Order of two Bloch levels at k = (1/2, 0, 1/2) in a body-centred tetragonal lattice with space group I4/m

A particle in the infinite continuum has H = −∇² + V, with

V = 0.4 C₁ − 0.2 C₂
C₁ = cos x cos z + cos y cos z
C₂ = cos(2x + y) cos z + cos(x − 2y) cos z

The coordinates are the phases bᵢ·r of the conventional cell's reciprocal basis, so ∇² = ∂x² + ∂y² + 1.5∂z², with energies in units of ħ²b₁²/2m. Reciprocal vectors G = (h, j, l) have integer entries with h + j + l even, and |G|² = h² + j² + 1.5l².

At Bloch vector k = (1/2, 0, 1/2), sector A is odd under (x, y, z) → (−x, −y, −z). Sector B is even under (−x, −y, −z). Bound their lowest levels, E_A and E_B, and Δ = E_B − E_A.

Bounds are rounded outwards (lower ones down, upper ones up), and each term in a sum's upper bound is rounded up. Percentages, and bounds on Δ for this V, come from the printed numbers.

Term by term V ≥ −(0.4×2 + 0.2×2) = −1.2, and subdividing the cell proves V ≥ v = −0.704.

Sector A has symmetrized waves of kinetic energy 0.625, 1.625, 1.625, …, of which 16 are needed.

function | kinetic energy t | mean square
f₁ = sin(x/2 + z/2) | 0.625 | 1/2
f₂ = sin(x/2 + y − z/2) | 1.625 | 1/2
f₃ = sin(x/2 − y − z/2) | 1.625 | 1/2
f₄ = sin(3x/2 − z/2) | 2.625 | 1/2
f₅ = sin(3x/2 + y + z/2) | 3.625 | 1/2
f₆ = sin(x/2 − 3z/2) | 3.625 | 1/2
f₇ = sin(x/2 + y + 3z/2) | 4.625 | 1/2
f₈ = sin(x/2 − y + 3z/2) | 4.625 | 1/2
f₉ = sin(x/2 − 2y + z/2) | 4.625 | 1/2
f₁₀ = sin(3x/2 + 3z/2) | 5.625 | 1/2
f₁₁ = sin(3x/2 + y − 3z/2) | 6.625 | 1/2
f₁₂ = sin(3x/2 − 2y − z/2) | 6.625 | 1/2
f₁₃ = sin(5x/2 + y − z/2) | 7.625 | 1/2
f₁₄ = sin(x/2 − 2y − 3z/2) | 7.625 | 1/2
f₁₅ = sin(3x/2 − 2y + 3z/2) | 9.625 | 1/2
f₁₆ = sin(5x/2 + y + 3z/2) | 10.625 | 1/2

C₁f₁ = −(1/4) f₁ + (1/4) f₂ + (1/4) f₃ + (1/4) f₄ − (1/4) f₆ + (1/4) f₇ + (1/4) f₈ + (1/4) f₁₀
C₂f₁ = −(1/4) f₅ − (1/4) f₉ − (1/4) f₁₁ + (1/4) f₁₂ + (1/4) f₁₃ − (1/4) f₁₄ + (1/4) f₁₅ + (1/4) f₁₆
Vf₁ = −0.1 f₁ + 0.1 f₂ + 0.1 f₃ + 0.1 f₄ + 0.05 f₅ − 0.1 f₆ + 0.1 f₇ + 0.1 f₈ + 0.05 f₉ + 0.1 f₁₀ + 0.05 f₁₁ − 0.05 f₁₂ − 0.05 f₁₃ + 0.05 f₁₄ − 0.05 f₁₅ − 0.05 f₁₆

So f₁ has energy θ = 0.625 − 0.1 = 0.525, and squared couplings (after normalization) w₂ = 0.1² = 0.01, w₃ = 0.1² = 0.01, w₄ = 0.1² = 0.01, w₅ = 0.05² = 0.0025, w₆ = 0.1² = 0.01, w₇ = 0.1² = 0.01, w₈ = 0.1² = 0.01, w₉ = 0.05² = 0.0025, w₁₀ = 0.1² = 0.01, w₁₁ = 0.05² = 0.0025, w₁₂ = 0.05² = 0.0025, w₁₃ = 0.05² = 0.0025, w₁₄ = 0.05² = 0.0025, w₁₅ = 0.05² = 0.0025 and w₁₆ = 0.05² = 0.0025. Orthogonal to f₁, H ≥ t + v ≥ 1.625 − 0.704 = 0.921. By the Schur complement, any E below 0.921 with Σ w/(t + v − E) ≤ θ − E is a lower bound. At E = 0.458 the sum is 0.02/0.463 + 0.01/1.463 + 0.0125/2.463 + 0.0225/3.463 + 0.01/4.463 + 0.005/5.463 + 0.005/6.463 + 0.0025/8.463 + 0.0025/9.463 ≤ 0.0432 + 0.0069 + 0.0051 + 0.0065 + 0.0023 + 0.0010 + 0.0008 + 0.0003 + 0.0003 = 0.0664, and θ − E = 0.067, so E_A ≥ 0.458. Temple's inequality, with variance Σw = 0.09 and the second level at least 0.921, gives 0.525 − 0.09/0.396 ≥ 0.297. V averages 0 in f₂, so f₁ + u f₂ has energy (0.525 + 0.2 u + 1.625 u²)/(1 + u²), and u = −0.09 gives E_A ≤ 0.516.

Sector B starts at t = 0.625, 1.625, 1.625, …, of which 16 are needed.

function | t | mean square
g₁ = cos(x/2 + z/2) | 0.625 | 1/2
g₂ = cos(x/2 + y − z/2) | 1.625 | 1/2
g₃ = cos(x/2 − y − z/2) | 1.625 | 1/2
g₄ = cos(3x/2 − z/2) | 2.625 | 1/2
g₅ = cos(3x/2 + y + z/2) | 3.625 | 1/2
g₆ = cos(x/2 − 3z/2) | 3.625 | 1/2
g₇ = cos(x/2 + y + 3z/2) | 4.625 | 1/2
g₈ = cos(x/2 − y + 3z/2) | 4.625 | 1/2
g₉ = cos(x/2 − 2y + z/2) | 4.625 | 1/2
g₁₀ = cos(3x/2 + 3z/2) | 5.625 | 1/2
g₁₁ = cos(3x/2 + y − 3z/2) | 6.625 | 1/2
g₁₂ = cos(3x/2 − 2y − z/2) | 6.625 | 1/2
g₁₃ = cos(5x/2 + y − z/2) | 7.625 | 1/2
g₁₄ = cos(x/2 − 2y − 3z/2) | 7.625 | 1/2
g₁₅ = cos(3x/2 − 2y + 3z/2) | 9.625 | 1/2
g₁₆ = cos(5x/2 + y + 3z/2) | 10.625 | 1/2

C₁g₁ = (1/4) g₁ + (1/4) g₂ + (1/4) g₃ + (1/4) g₄ + (1/4) g₆ + (1/4) g₇ + (1/4) g₈ + (1/4) g₁₀
C₂g₁ = (1/4) g₅ + (1/4) g₉ + (1/4) g₁₁ + (1/4) g₁₂ + (1/4) g₁₃ + (1/4) g₁₄ + (1/4) g₁₅ + (1/4) g₁₆
Vg₁ = 0.1 g₁ + 0.1 g₂ + 0.1 g₃ + 0.1 g₄ − 0.05 g₅ + 0.1 g₆ + 0.1 g₇ + 0.1 g₈ − 0.05 g₉ + 0.1 g₁₀ − 0.05 g₁₁ − 0.05 g₁₂ − 0.05 g₁₃ − 0.05 g₁₄ − 0.05 g₁₅ − 0.05 g₁₆

Here θ = 0.625 + 0.1 = 0.725, and w₂ = 0.1² = 0.01, w₃ = 0.1² = 0.01, w₄ = 0.1² = 0.01, w₅ = 0.05² = 0.0025, w₆ = 0.1² = 0.01, w₇ = 0.1² = 0.01, w₈ = 0.1² = 0.01, w₉ = 0.05² = 0.0025, w₁₀ = 0.1² = 0.01, w₁₁ = 0.05² = 0.0025, w₁₂ = 0.05² = 0.0025, w₁₃ = 0.05² = 0.0025, w₁₄ = 0.05² = 0.0025, w₁₅ = 0.05² = 0.0025 and w₁₆ = 0.05² = 0.0025. E must stay below 1.625 − 0.704 = 0.921. At E = 0.63 the sum is 0.02/0.291 + 0.01/1.291 + 0.0125/2.291 + 0.0225/3.291 + 0.01/4.291 + 0.005/5.291 + 0.005/6.291 + 0.0025/8.291 + 0.0025/9.291 ≤ 0.0688 + 0.0078 + 0.0055 + 0.0069 + 0.0024 + 0.0010 + 0.0008 + 0.0004 + 0.0003 = 0.0939, and θ − E = 0.095, so E_B ≥ 0.63. Temple's inequality, with variance Σw = 0.09, gives 0.725 − 0.09/0.196 ≥ 0.265. V averages 0 in g₂, so g₁ + u g₂ has energy (0.725 + 0.2 u + 1.625 u²)/(1 + u²), and u = −0.11 gives E_B ≤ 0.715.

So far 0.114 ≤ Δ ≤ 0.257, which already puts A lower. Now let P project on a sector's n functions of least kinetic energy, listed above or not. Ritz's upper bound ignores the rest. Schur's lower bound keeps the couplings to them, but lowers V to −0.704 among them. Aronszajn's lowers W = V + 0.704 ≥ 0 to WP(PWP)⁻¹PW, and also bounds the second level, which Temple's inequality needs.

sector | n | Ritz (upper) | Schur | Aronszajn | Temple | (upper − best lower)/splitting | time
A | 1 | 0.525 | 0.458 | 0.464 | 0.297 | 31% | 4 ms
A | 3 | 0.506 | 0.482 | 0.483 | 0.436 | 12% | 3 ms
A | 7 | 0.497 | 0.485 | 0.485 | 0.452 | 6.0% | 4 ms
A | 17 | 0.4884 | 0.4870 | 0.4870 | 0.4788 | 0.70% | 6 ms
A | 41 | 0.487150 | 0.487139 | 0.487139 | 0.487015 | 0.0055% | 11 ms
A | 91 | 0.48714025 | 0.48714007 | 0.48714007 | 0.48713660 | 9.1×10⁻⁵% | 27 ms
B | 1 | 0.725 | 0.631 | 0.639 | 0.265 | 43% | 4 ms
B | 3 | 0.705 | 0.680 | 0.681 | 0.614 | 12% | 4 ms
B | 7 | 0.697 | 0.684 | 0.684 | 0.632 | 6.5% | 5 ms
B | 17 | 0.6873 | 0.6857 | 0.6857 | 0.6739 | 0.81% | 7 ms
B | 41 | 0.685896 | 0.685884 | 0.685884 | 0.685699 | 0.0060% | 12 ms
B | 91 | 0.68588536 | 0.68588515 | 0.68588515 | 0.68587976 | 0.00011% | 32 ms

Hence 0.19874490 ≤ Δ ≤ 0.19874529, and A is lower. Among all the levels at this k (uncertified), E_A is band 1 and E_B is band 2.

First-order perturbation theory gives Δ = 0.2. Second order gives 0.525 − 0.02/1 − 0.01/2 − 0.0125/3 − 0.0225/4 − 0.01/5 − 0.005/6 − 0.005/7 − 0.0025/9 − 0.0025/10 ≈ 0.48613 for A, which is provably too low, by about 0.51% of |Δ|. For B it gives 0.725 − 0.02/1 − 0.01/2 − 0.0125/3 − 0.0225/4 − 0.01/5 − 0.005/6 − 0.005/7 − 0.0025/9 − 0.0025/10 ≈ 0.68613, which is provably too high, by about 0.12% of |Δ|.

By Hellmann–Feynman, ⟨C⟩ is a level's slope in that term's amplitude. The means in the converged states are uncertified, and the last column is proved.

term | mean in f₁ | in state A | in g₁ | in state B | Δ without the term
C₁ | −1/4 | −0.42 | 1/4 | 0.08 | [−0.000001, 0.000001]
C₂ | 0 | 0.02 | 0 | 0.05 | [0.204, 0.205]